36 bosons on Haldane's sphere at 2l = 17 with V₀ repulsion

N = 36 bosons share the 18 orbitals of one Landau level on a sphere, a finite shell with l = 17/2. That is one flux quantum above the value 2l = (1/2) N − 2 of the Read–Rezayi ν = 2 state. With n_m the number of pairs of angular momentum 2l − m (m even), and Haldane's pseudopotentials V_m as coefficients,
H = n₀.
Bound the ground-state energy E.

Bounds are rounded outwards (lower ones down, upper ones up), and the certificate's constant down. Gaps come from the printed numbers.

The 9 numbers n_m ≥ 0 sum to 630. Spread evenly over the pair states they give 128.95, the mean energy of all 3.2×10¹³ states. The occupations 4 0 0 0 12 0 0 0 0 0 0 13 0 0 0 0 7 0 of the L_z orbitals give E ≤ 76.21. An unrestricted condensate (0.2 s) gives E ≤ 80.55. Gaps to the best upper bound are given as shares of the 52.74 gained below that mean.

Minimizing ⟨H⟩ over mean n_m, under conditions that every state obeys, bounds E from below. The rank-k density multipole has the square G_k = 36 + 2 Σ R_k(m) n_m ≥ 0, where the 6j symbol in R_k(m) = 18(−1)^m{17/2 17/2 17−m; 17/2 17/2 k} makes it a polynomial in x = (17 − m)(18 − m)/161.5 − 1: R₁ = x, R₂ = (969 x² + 6 x − 323)/640.
The G_k with k ≤ 2 leave the bound at the trivial 0.
With G₁, …, G₃ alone, the minimum 21.32 has n₀ ≈ 21.326, n₂ ≈ 299.14, n₈ = 93.68 and n₁₀ ≈ 215.86, where R₃ ≈ 0.511, −0.452, 0.454, 0.296 and G₁ = G₂ = G₃ = 0. Dually, with rounded multipliers, every V_m ≥ 0.0716 + 0.4111 R₁ + 0.4568 R₂ + 0.4568 R₃, and Σ R_k n_m ≥ −18, so E ≥ 630·0.0716 − 18·1.3247 ≥ 21.26.
With G₁, …, G₄ alone, the minimum 48.77 has n₀ ≈ 48.77, n₂ ≈ 225.61, n₆ ≈ 78.07, n₈ ≈ 214.85 and n₁₆ ≈ 62.70, where R₄ ≈ 0.325, −0.325, 0.283, −0.175, 0.876 and G₁ = G₂ = G₃ = G₄ = 0. Dually, again with rounded multipliers, every V_m ≥ 0.1160 + 0.3602 R₁ + 0.4330 R₂ + 0.3713 R₃ + 0.1900 R₄, so E ≥ 630·0.1160 − 18·1.3545 ≥ 48.69.
With G₁, …, G₅ alone, the minimum 53.97 has n₀ ≈ 53.97, n₂ ≈ 205.43, n₆ ≈ 179.76, n₈ ≈ 68.96, n₁₂ ≈ 90.09 and n₁₄ ≈ 31.78, where R₅ ≈ 0.184, 0.026, −0.274, −0.244, 0.404, −0.117 and G₁ = G₂ = G₃ = G₄ = G₅ = 0.
Each row gives the bound, and the multipole that its minimum violates most, both from unrounded n_m.
conditions | E ≥ | gap | worst multipole | time
G_k, k ≤ 2 | 0.00 | 145% | G₃ = −537 | <1 ms
G_k, k ≤ 3 | 21.32 | 104% | G₄ = −366 | <1 ms
G_k, k ≤ 4 | 48.77 | 52% | G₅ = −184 | <1 ms
G_k, k ≤ 5 | 53.97 | 42% | all ≥ 0 | <1 ms

A rounded certificate for the full linear program subtracts
0.1694 G₁ + 0.2153 G₂ + 0.1825 G₃ + 0.1009 G₄ + 0.0296 G₅
from H, leaving the constant −25.11720 and pair energies ≥ 0.12541. So E ≥ 630·0.12541 − 25.11720 ≥ 53.89. The best trial state's excess of 22.32 over that sits, by unrounded values, in G₂ (28%), G₃ (25%), G₁ (18%), G₄ (16%), n₄ (7%) and G₅ (6%). The unrounded certificate, which isn't printed, proves the stronger 53.97.

In all, 53.97 ≤ E ≤ 76.21, with the lower bound from the unrounded certificate.

The mean n_m at each optimum, and the structure factor from all the unrounded n_m (uncertified):
m | x | spread evenly | linear program | best trial
0 | 0.89 | 128.95 | 53.97 | 76.20
2 | 0.49 | 114.21 | 205.43 | 169.94
4 | 0.13 | 99.47 | 0 | 44.13
6 | −0.18 | 84.74 | 179.76 | 139.16
8 | −0.44 | 70.00 | 68.96 | 71.69
10 | −0.65 | 55.26 | 0 | 23.56
12 | −0.81 | 40.53 | 90.09 | 67.59
14 | −0.93 | 25.79 | 31.78 | 36.73
16 | −0.99 | 11.05 | 0 | 0.98
G_k/36 for k = 1, …, 12, linear program: 0, 0, 0, 0, 0, 1.88, 10.13, 4.53, 1.06, 1.65, 0.81, 3.72.
Best trial: 0.66, 0.82, 0.84, 0.96, 1.20, 2.16, 7.28, 3.53, 2.20, 1.98, 1.84, 3.31.

Adding ⟨H⟩ ≤ 76.21 and extremizing each quantity proves that every ground state has 88.47 ≤ ⟨n₂⟩ ≤ 232.86, ⟨G₇⟩ ≤ 385.56 and G₁ ≤ 131.3. As L(L + 1) = 80.75 G₁, its angular momentum is L ≤ 102, out of a possible 306.